An electron in a tetragonal nanocrystal with 22 facets

In nm, the crystal is cut out by x ≤ 4, z ≤ 4, x + y + z ≤ 6 and x + 2z ≤ 9, with their images under all sign changes and the exchange of x and y. Bound the lowest eigenvalue λ of the continuum −∇² with hard walls, and the confinement energy 38.1λ/m meV for an effective mass of m = 0.067 electron masses.

Bounds are rounded outwards (lower ones down, upper ones up). Gaps, percentages and energies in meV come from the printed bounds.

facet | copies | corners | area | distance from (0, 0, 0) | copies×area/distance
x = 4 | 4 | (4, 0, −2), (4, 2, 0), (4, 0, 2), (4, −2, 0) | 8 | 4 | 8
z = 4 | 2 | (−1, −1, 4), (1, −1, 4), (1, 1, 4), (−1, 1, 4) | 4 | 4 | 2
x + y + z = 6 | 8 | (4, 2, 0), (2, 4, 0), (0, 4, 2), (0, 3, 3), (1, 1, 4), (3, 0, 3), (4, 0, 2) | 11√3 | 2√3 | 44
x + 2z = 9 | 8 | (1, −1, 4), (3, 0, 3), (1, 1, 4) | √5 | 9√5/5 | 40/9

The volume is 128/3 + 32/3 + 176 + 24 = 760/3, and a ball of that volume has a lower level (Faber–Krahn), so λ ≥ 0.6405. A trial state that is constant on scaled copies of the surface gives λ ≤ π²Σ(area/distance)/(3×volume) ≈ π²×58.444/(3×253.33), at most 0.7590.

The section at height z or −z has the area S = 56 − 8z − 2z² for 0 ≤ z ≤ 2, 72 − 24z + 2z² for 2 ≤ z ≤ 3 and 36 − 2z² for 3 ≤ z ≤ 4. By Faber–Krahn in the plane it costs at least V = (2.4048255…)²π/S, so the lowest level of −f″ + Vf is a lower bound. With each slab's least V, integrate −f″ + Vf = 0.585f downwards from f(4) = 0:

down to z | largest S | V ≥ | −f′/f
3.75 | 7.875 | 2.30 | 4.14
3.5 | 11.50 | 1.57 | 2.18
3.25 | 14.88 | 1.22 | 1.52
3 | 18.00 | 1.00 | 1.18
2.75 | 21.125 | 0.860 | 0.964
2.5 | 24.50 | 0.741 | 0.808
2.25 | 28.13 | 0.645 | 0.685
2 | 32.00 | 0.567 | 0.581
1.75 | 35.88 | 0.506 | 0.490
1.5 | 39.50 | 0.459 | 0.408
1.25 | 42.88 | 0.423 | 0.333
1 | 46.00 | 0.394 | 0.263
0.75 | 48.88 | 0.371 | 0.197
0.5 | 51.50 | 0.352 | 0.132
0.25 | 53.88 | 0.337 | 0.067
0 | 56.00 | 0.324 | 0.0015

With no node and f still growing at the middle, λ ≥ 0.585. Among states even under x → −x, y → −y and z → −z, Liu's Crouzeix–Raviart bound (10646 faces) puts the first two levels above 0.641 and 1.81. Given the second, Lehmann–Goerisch turns each Ritz upper bound into a lower one, here with polynomials on 60 tetrahedra:

degree | functions | lower | upper | gap/upper | time
2 | 99 | 0.667 | 0.680 | 1.9% | 20 ms
3 | 312 | 0.67189 | 0.67241 | 0.077% | 30 ms
4 | 714 | 0.67206 | 0.67221 | 0.022% | 60 ms
6 | 2325 | 0.672123 | 0.672143 | 0.0030% | 0.3 s

With 0.672123 ≤ λ ≤ 0.672143, the energy is 382.207 to 382.219 meV, of which Faber–Krahn proves 95% and the slices 87%. The lowest level that is odd under x → −x lies in [1.36150, 1.36189], by the same method, so it is 392.00 to 392.25 meV higher. The lowest level that is odd under z → −z lies in [1.37028, 1.37091], by the same method, so it is 397.00 to 397.37 meV higher.